Temple and Lehmann bounds for the tanh-regularized Coulomb potential in the s wave

In the continuum in three dimensions, H = −½∇² + V(r) in atomic units, with V(r) = −tanh(0.1r)/r. Bound the lowest level E with ℓ = 0, using N-term polynomials in r times r e^(−0.15r) or in r² times r e^(−0.009r²) as reduced radial functions. Errors are relative to the binding energy.

Bounds are rounded outwards (lower ones down, upper ones up), and Temple's parameter ρ is rounded down. Errors and the gap come from the printed numbers.

Temple's bound, E ≥ ⟨H⟩ − σ²/(ρ − ⟨H⟩) with σ² = ⟨H²⟩ − ⟨H⟩², follows from (H − E)(H − ρ) ≥ 0. It needs a ρ above ⟨H⟩ and no higher than the rest of this sector's spectrum. Interval arithmetic shows V ≥ −0.028837 − 0.00001964655/sinh²(0.063r) − 0.07023324105 sech²(0.063r). That Pöschl–Teller potential, a constant plus ½[α²s(s − 1)/sinh²(αr) − α²b(b + 1) sech²(αr)] with α = 0.063, s = 0.99 and b = 5.47, adds ½[−α²(b − s − 2n)²] to that constant for n nodes. It therefore has its second level at −0.028837 + ½[−(0.063·2.48)²] ≈ −0.04104, so take ρ = −0.042. For reference, node counting gives −0.0679385837 < E < −0.0679385836. The tables give the N-term Ritz upper bound, that state's variance and Temple bound, and Lehmann's lower bound. Brackets give errors from the middle of the node count's interval.

For u = r e^(−0.15r), Hu/u = 0.15/r − 0.01125 − tanh(0.1r)/r. ⟨1/r⟩ = 3/20 = 0.15 and ⟨tanh(0.1r)/r⟩ ≈ 0.0768929, so ⟨H⟩ ≈ −0.0656429. The square is 0.0225/r² − 0.003375/r + 0.0001265625 − 0.3 tanh(0.1r)/r² + 0.0225 tanh(0.1r)/r + tanh²(0.1r)/r², so ⟨H²⟩ ≈ 0.0010125 − 0.0005063 + 0.0001266 − 0.0038827 + 0.0017301 + 0.0061725 ≈ 0.0046527 and σ² ≈ 0.0003437. Temple subtracts 0.0003437/0.02364 ≈ 0.01454.
With u normalized and ru added, the matrices of 1, H and H² are S ≈ [[1, 10], [10, 133.333]], H ≈ [[−0.0656429, −0.639408], [−0.639408, −7.40983]] and G ≈ [[0.00465267, 0.040208], [0.040208, 0.449621]]. From the unrounded entries, Ritz's equation is λ² + 0.101222λ + 0.00232679 ≈ 0. Lehmann's bound, the best Temple bound in the span, is the root below ρ of det(G − ρH − λ(H − ρS)), here λ² − 0.157695λ − 0.0157139 ≈ 0.
N | Ritz | its σ² | its Temple bound | Lehmann
1 | −0.0656 (3.4%) | 0.000344 | −0.0802 (18%) | −0.0802 (18%)
2 | −0.0659 (3.0%) | 0.000504 | −0.0870 (28%) | −0.0693 (2.0%)
3 | −0.06705 (1.3%) | 0.000122 | −0.0720 (6.0%) | −0.06819 (0.37%)
4 | −0.067788 (0.22%) | 0.0000128 | −0.06829 (0.52%) | −0.06813 (0.28%)
6 | −0.067898 (0.060%) | 0.0000329 | −0.0692 (1.9%) | −0.06805 (0.16%)
8 | −0.0679315 (0.010%) | 1.95×10⁻⁶ | −0.068007 (0.10%) | −0.067955 (0.024%)
At N = 8 (1.4 s), the Ritz state's innermost 1% of probability carries 63% of σ², and its outermost 1% carries 14%.

For u = r e^(−0.009r²), Hu/u = 0.027 − 0.000162r² − tanh(0.1r)/r. ⟨r²⟩ = 250/3 ≈ 83.3333 and ⟨tanh(0.1r)/r⟩ ≈ 0.0813002, so ⟨H⟩ ≈ −0.06780019. The square is 0.000729 − 0.000008748r² + 0.000000026244r⁴ − 0.054 tanh(0.1r)/r + 0.000324r tanh(0.1r) + tanh²(0.1r)/r², so ⟨H²⟩ ≈ 0.0007290000 − 0.0007290000 + 0.0003037500 − 0.0043902103 + 0.0019591076 + 0.0067319314 ≈ 0.0046045787 and σ² ≈ 7.7129×10⁻⁶. Temple subtracts (7.7129×10⁻⁶)/0.025800 ≈ 0.0002989.
Adding r²u gives S ≈ [[1, 83.3333], [83.3333, 11574.1]], H ≈ [[−0.0678002, −5.67163], [−5.67163, −646.192]] and G ≈ [[0.00460458, 0.386975], [0.386975, 39.2015]]. From the unrounded entries, Ritz's equation is λ² + 0.10489924λ + 0.0025152217 ≈ 0. Lehmann's is λ² + 0.0916414λ + 0.00160453 ≈ 0.
N | Ritz | its σ² | its Temple bound | Lehmann
1 | −0.06780 (0.20%) | 7.71×10⁻⁶ | −0.06810 (0.24%) | −0.06810 (0.24%)
2 | −0.0678034 (0.20%) | 7.920×10⁻⁶ | −0.06812 (0.27%) | −0.06807 (0.19%)
3 | −0.0679357 (0.0042%) | 2.96×10⁻⁷ | −0.0679472 (0.013%) | −0.0679470 (0.012%)
4 | −0.0679357 (0.0042%) | 2.99×10⁻⁷ | −0.0679473 (0.013%) | −0.0679445 (0.0087%)
6 | −0.067938485 (0.00015%) | 1.50×10⁻⁸ | −0.06793907 (0.00072%) | −0.06793896 (0.00055%)
8 | −0.0679385787 (7.3×10⁻⁶%) | 9.95×10⁻¹⁰ | −0.067938618 (0.000051%) | −0.067938611 (0.000040%)
At N = 8 (2.1 s), the Ritz state's innermost 1% of probability carries 7% of σ², and its outermost 1% carries 35%. The node count's ρ = −0.0406 would take Lehmann's bound to −0.067938603 (0.000028%).

With ρ = −0.042, the tables give at best −0.067938611 ≤ E ≤ −0.0679385787, a gap of 0.000048%.